Positive operators on three qubits: is AB + BA ≥ 0?

X, Y, Z are Pauli matrices, and a string is a product of them. Show that A and B are nonnegative, and decide whether AB + BA ≥ 0, as it would be for numbers.
  (a) A = 8 + Z₂ − 4X₁X₃ − 3Z₂X₃; B = 6 + 2Z₁ + Y₁Y₂ + 3X₂Z₃
  (b) A = 12 + 3Z₂ + 4X₁X₃ + 4Z₂X₃; B = 6 − 2Z₁ − 4Y₁Y₂ − X₂Z₃
  (c) A = 7 − Z₂ + 2X₁X₃ − 4Z₂X₃; B = 6 + Z₁ − 2Y₁Y₂ + 4X₂Z₃
  (d) A = 5 − Z₂ + 2X₁X₃ + 2Z₂X₃; B = 5 − Z₁ − 2Y₁Y₂ − X₂Z₃

Bounds are rounded outwards (lower ones down, upper ones up).

(a) A sum Σ aP of mutually anticommuting strings squares to Σ a², so it is at least −√(Σ a²). Splitting the terms into such groups,
  Z₂ − 4X₁X₃ − 3Z₂X₃ ≥ −8 (term by term)
and A ≥ 0. Likewise
  Y₁Y₂ + 3X₂Z₃ ≥ −√(1 + 9) = −√10
  2Z₁ ≥ −2
and B ≥ 4 − √10 ≥ 0.83. If A and B commuted, that would settle it. But AB − BA = −2iY₁X₂ + 6iY₂Z₃ + 16iY₁X₃ − 8iZ₁Y₂X₃ + 24iX₁X₂Y₃ + 6iY₁X₂X₃.

Anticommuting pairs drop out of the symmetric product: AB + BA = 96 + 4Z₁Z₂ + 12Z₂ − 48X₁X₃ − 12Z₁Z₂X₃ − 18Y₂Y₃ − 36Z₂X₃ + 32Z₁ + 16Y₁Y₂ + 48X₂Z₃. The question is whether M = AB + BA = 96 + 2H is nonnegative, where H = 2Z₁Z₂ + 6Z₂ − 24X₁X₃ − 6Z₁Z₂X₃ − 9Y₂Y₃ − 18Z₂X₃ + 16Z₁ + 8Y₁Y₂ + 24X₂Z₃.

Take the state (unnormalized, with Z = 1 on ↑):
  |↑↑↓⟩ + 4|↑↓↑⟩ − 4|↑↓↓⟩ + 3|↓↑↑⟩ + 4|↓↑↓⟩ − 6|↓↓↑⟩ + 7|↓↓↓⟩ on sites 1, 2 and 3, with ⟨Z₁⟩ = −7/13, ⟨Z₂⟩ = −7/11, ⟨X₁X₃⟩ = 10/13, ⟨Y₁Y₂⟩ = −2/13, ⟨Z₁Z₂⟩ = 29/143, ⟨X₂Z₃⟩ = −84/143, ⟨Y₂Y₃⟩ = −82/143, ⟨Z₂X₃⟩ = 140/143, ⟨Z₁Z₂X₃⟩ = −76/143
This gives ⟨H⟩ = 2·(29/143) + 6·(−7/11) − 24·(10/13) − 6·(−76/143) − 9·(−82/143) − 18·(140/143) + 16·(−7/13) + 8·(−2/13) + 24·(−84/143) = −606/11 ≤ −55.0909. Then ⟨M⟩ = 96 + 2·(−606/11) = −156/11 ≤ −14.1818, so the inequality is false. M's least eigenvalue (uncertified) is about −14.328.

(b) Grouping the terms,
  3Z₂ + 4X₁X₃ + 4Z₂X₃ ≥ −11 (term by term)
and A ≥ 1. Likewise
  −2Z₁ − 4Y₁Y₂ ≥ −√(4 + 16) = −2√5
  −X₂Z₃ ≥ −1
and B ≥ 5 − 2√5 ≥ 0.52. But AB − BA = 24iY₁X₂ − 6iY₂Z₃ + 16iY₁X₃ − 32iZ₁Y₂X₃ + 8iX₁X₂Y₃ + 32iY₁X₂X₃.

Now AB + BA = 144 − 12Z₁Z₂ + 36Z₂ + 48X₁X₃ − 16Z₁Z₂X₃ − 8Y₂Y₃ + 48Z₂X₃ − 48Z₁ − 96Y₁Y₂ − 24X₂Z₃. The question is whether M = AB + BA = 144 + 4H is nonnegative, where H = −3Z₁Z₂ + 9Z₂ + 12X₁X₃ − 4Z₁Z₂X₃ − 2Y₂Y₃ + 12Z₂X₃ − 12Z₁ − 24Y₁Y₂ − 6X₂Z₃.

Take the state:
  3|↑↑↑⟩ + |↑↑↓⟩ + 5|↑↓↑⟩ + 4|↑↓↓⟩ + |↓↑↑⟩ + |↓↑↓⟩ − 4|↓↓↑⟩ − 4|↓↓↓⟩ on sites 1, 2 and 3, with ⟨Z₁⟩ = 1/5, ⟨Z₂⟩ = −61/85, ⟨X₁X₃⟩ = ⟨Z₂X₃⟩ = −64/85, ⟨Y₁Y₂⟩ = 10/17, ⟨Z₁Z₂⟩ = −1/85, ⟨X₂Z₃⟩ = 22/85, ⟨Y₂Y₃⟩ = −14/85, ⟨Z₁Z₂X₃⟩ = −4/85
This gives ⟨H⟩ = −3·(−1/85) + 9·(−61/85) + 12·(−64/85) − 4·(−4/85) − 2·(−14/85) + 12·(−64/85) − 12·(1/5) − 24·(10/17) − 6·(22/85) = −3574/85 ≤ −42.0470. Then ⟨M⟩ = 144 + 4·(−3574/85) = −2056/85 ≤ −24.1882, so the inequality is false. M's least eigenvalue is about −24.666.

(c) Grouping the terms,
  −Z₂ + 2X₁X₃ − 4Z₂X₃ ≥ −7 (term by term)
and A ≥ 0. Likewise
  −2Y₁Y₂ + 4X₂Z₃ ≥ −√(4 + 16) = −2√5
  Z₁ ≥ −1
and B ≥ 5 − 2√5 ≥ 0.52. But AB − BA = −4iY₁X₂ − 8iY₂Z₃ − 4iY₁X₃ − 8iZ₁Y₂X₃ − 16iX₁X₂Y₃ − 16iY₁X₂X₃.

Now AB + BA = 84 − 2Z₁Z₂ − 12Z₂ + 24X₁X₃ − 8Z₁Z₂X₃ − 32Y₂Y₃ − 48Z₂X₃ + 14Z₁ − 28Y₁Y₂ + 56X₂Z₃. The question is whether M = AB + BA = 84 + 2H is nonnegative, where H = −Z₁Z₂ − 6Z₂ + 12X₁X₃ − 4Z₁Z₂X₃ − 16Y₂Y₃ − 24Z₂X₃ + 7Z₁ − 14Y₁Y₂ + 28X₂Z₃.

Take the state:
  3|↑↑↑⟩ + 3|↑↑↓⟩ − |↑↓↑⟩ − 3|↓↑↑⟩ − 4|↓↑↓⟩ − 2|↓↓↓⟩ on sites 1, 2 and 3, with ⟨Z₁⟩ = −5/24, ⟨Z₂⟩ = 19/24, ⟨X₁X₃⟩ = −19/24, ⟨Y₁Y₂⟩ = 3/8, ⟨Z₁Z₂⟩ = −1/12, ⟨X₂Z₃⟩ = −11/24, ⟨Y₂Y₃⟩ = −3/8, ⟨Z₂X₃⟩ = 7/8, ⟨Z₁Z₂X₃⟩ = −1/8
This gives ⟨H⟩ = 1/12 − 6·(19/24) + 12·(−19/24) − 4·(−1/8) − 16·(−3/8) − 24·(7/8) + 7·(−5/24) − 14·(3/8) + 28·(−11/24) = −1157/24 ≤ −48.2083. Then ⟨M⟩ = 84 + 2·(−1157/24) = −149/12 ≤ −12.4166, so the inequality is false. M's least eigenvalue is about −13.125.

(d) Grouping the terms,
  −Z₂ + 2X₁X₃ + 2Z₂X₃ ≥ −5 (term by term)
and A ≥ 0. Likewise
  −2Y₁Y₂ − X₂Z₃ ≥ −√(4 + 1) = −√5
  −Z₁ ≥ −1
and B ≥ 4 − √5 ≥ 1.76. But AB − BA = −4iY₁X₂ + 2iY₂Z₃ + 4iY₁X₃ − 8iZ₁Y₂X₃ + 4iX₁X₂Y₃ + 8iY₁X₂X₃.

Now AB + BA = 50 + 2Z₁Z₂ − 10Z₂ + 20X₁X₃ − 4Z₁Z₂X₃ − 4Y₂Y₃ + 20Z₂X₃ − 10Z₁ − 20Y₁Y₂ − 10X₂Z₃. The question is whether M = AB + BA = 50 + 2H is nonnegative, where H = Z₁Z₂ − 5Z₂ + 10X₁X₃ − 2Z₁Z₂X₃ − 2Y₂Y₃ + 10Z₂X₃ − 5Z₁ − 10Y₁Y₂ − 5X₂Z₃.

Take the state:
  5|↑↑↑⟩ − 5|↑↑↓⟩ + 2|↑↓↑⟩ + 4|↓↑↑⟩ − 4|↓↑↓⟩ − |↓↓↑⟩ + |↓↓↓⟩ on sites 1, 2 and 3, with ⟨Z₁⟩ = ⟨X₂Z₃⟩ = 5/22, ⟨Z₂⟩ = 19/22, ⟨X₁X₃⟩ = −19/22, ⟨Y₁Y₂⟩ = 9/22, ⟨Z₁Z₂⟩ = 2/11, ⟨Y₂Y₃⟩ = ⟨Z₁Z₂X₃⟩ = −5/22, ⟨Z₂X₃⟩ = −10/11
This gives ⟨H⟩ = 2/11 − 5·(19/22) + 10·(−19/22) − 2·(−5/22) − 2·(−5/22) + 10·(−10/11) − 5·(5/22) − 10·(9/22) − 5·(5/22) = −601/22 ≤ −27.3181. Then ⟨M⟩ = 50 + 2·(−601/22) = −51/11 ≤ −4.6363, so the inequality is false. M's least eigenvalue is about −4.874.